A lower bound from overlapping impurity models for a ring of 9 sites with bonds to first and second neighbours in the attractive Hubbard model

The nine sites have one orbital each, and the 18 bonds are 1–2–…–9, 1–3, 1–8, 1–9, 2–4, 2–9, 3–5, 4–6, 5–7, 6–8 and 7–9. The Hamiltonian is H = −t Σ hᵢⱼ + U Σ nᵢ↑nᵢ↓, where hᵢⱼ = Σσ (c†ᵢσ cⱼσ + h.c.) hops along a bond. Here t = −1 and U = −3, so energies are in units of |t|.

We bound E₀, the lowest energy of this finite lattice model with five electrons, by writing H as small impurity models plus free electrons.

Bounds are rounded outwards (lower ones down, upper ones up, after a tiny safety margin that can shift even round values). Gaps and their percentages come from the printed numbers.

The one-electron levels are −2 (twice), −1.532 (twice), −0.347 (twice), 1.879 (twice) and 4, so five free electrons leave an open shell, with one in the two orbitals at −1.532. The best determinant found gives −11.823 and a Lanczos vector of spin 1/2 over 3024 determinants gives E₀ ≤ −12.592. The difference, 0.769, serves as the correlation energy.

Let P be the spin-summed density matrix of free electrons at a temperature τ. For τ = 2, the best of seven tried for single sites, the chemical potential is −2.35 and the occupations, each rounded from its full value, are 0.91 (×2), 0.80 (×2), 0.54 (×2), 0.21 (×2) and 0.08. In P, site i is tied to just one other orbital, its bath fᵢ ∝ Σ Pᵢⱼcⱼ over j ≠ i. Since −3n↑n↓ = −1.5(n − 1)² − 1.5(n − 1), we take from H, for each site, the two-orbital piece −1.5(nᵢ − 1)² − vΣσ(c†ᵢσfᵢσ + h.c.) + a(nᵢ − 1) + b(Σσ f†ᵢσfᵢσ − 1), with fᵢ normalized. What remains has no interaction, and the lowest energies of all the parts add up to a lower bound, although the fᵢ overlap. A piece's lowest energy is taken over all electron numbers. Below, fᵢ is row i of 100P, rounded and without its smallest entries, for the first of the equivalent sites; v, a and b are tuned; and the slack is the piece's mean in the symmetry-averaged trial state less its bound.

sites | fᵢ ∝ | v | a | b | energy ≥ | slack
1, 2, 3, 4, 5, 6, 7, 8, 9 | −16c₃ − 16c₈ − 14c₂ − 14c₉ + 4c₄ + 4c₇ + 2c₅ + 2c₆ | 0.81 | 0.56 | 0.48 | −2.5401 | 0.125

The 9 pieces add up to at least −22.8609. H's one-body matrix less theirs has eigenvalues e = −1.321 (twice), −1.128 (twice), −1.112 (twice), −0.988 (twice) and −0.262, and the remainder is Σ e(n − 1) over those orbitals, plus (U/2)(5 − 9) = 6. With 5 electrons Σ e(n − 1) is at least 2.948, so E₀ ≥ 6 + 2.948 − 22.8609 = −13.9129. The 9 pieces' slacks add up to 1.125, which is 85% of the 1.3209 between this and the upper bound.

With P unrounded, τ sets how far the baths reach. A piece can also be a bond with its baths (orthogonalized to it and each other), any one-body terms and tuned shares of U. Each bound is found and verified in about 0.08 s for sites and 0.5 s for bonds, and gaps are shares of the correlation energy.

τ | neighbours' share of Σ Pᵢⱼ², i ≠ j | E₀ ≥ from 9 sites | gap | E₀ ≥ from 18 bonds | gap
0.1 | 49% | −15.329 | 356% | −14.240 | 214%
0.2 | 62% | −14.718 | 276% | −14.113 | 198%
0.3 | 70% | −14.188 | 208% | −13.891 | 169%
0.5 | 79% | −14.092 | 195% | −13.618 | 133%
0.7 | 83% | −14.022 | 186% | −13.588 | 130%
1 | 88% | −13.919 | 173% | −13.616 | 133%
2 | 96% | −13.885 | 168% | −13.682 | 142%

At τ = 0.7, the 36 connected triples with their baths (up to six orbitals, 26 s) give E₀ ≥ −13.470, a gap of 114%. Without baths, the bounds and gaps are −17.033 (578%) for sites, −16.317 (484%) for bonds, −15.333 (356%) for triples and −14.699 (274%) for connected sets of four. At best, −13.470 ≤ E₀ ≤ −12.592. At other U, the best of those temperatures give:

U | best determinant | E₀ ≤ | τ | E₀ ≥ from sites | gap | τ | E₀ ≥ from bonds | gap
−0.5 | −9.8692 | −9.8985 | 0.7 | −10.1543 | 873% | 0.1 | −10.0924 | 662%
−1 | −10.215 | −10.329 | 0.7 | −10.781 | 396% | 0.1 | −10.737 | 358%
−2 | −10.955 | −11.361 | 1 | −12.221 | 212% | 0.7 | −12.064 | 173%
−4 | −13.076 | −13.988 | 2 | −15.644 | 182% | 1 | −15.348 | 149%
−8 | −19.812 | −20.720 | 2 | −23.772 | 336% | 2 | −23.575 | 314%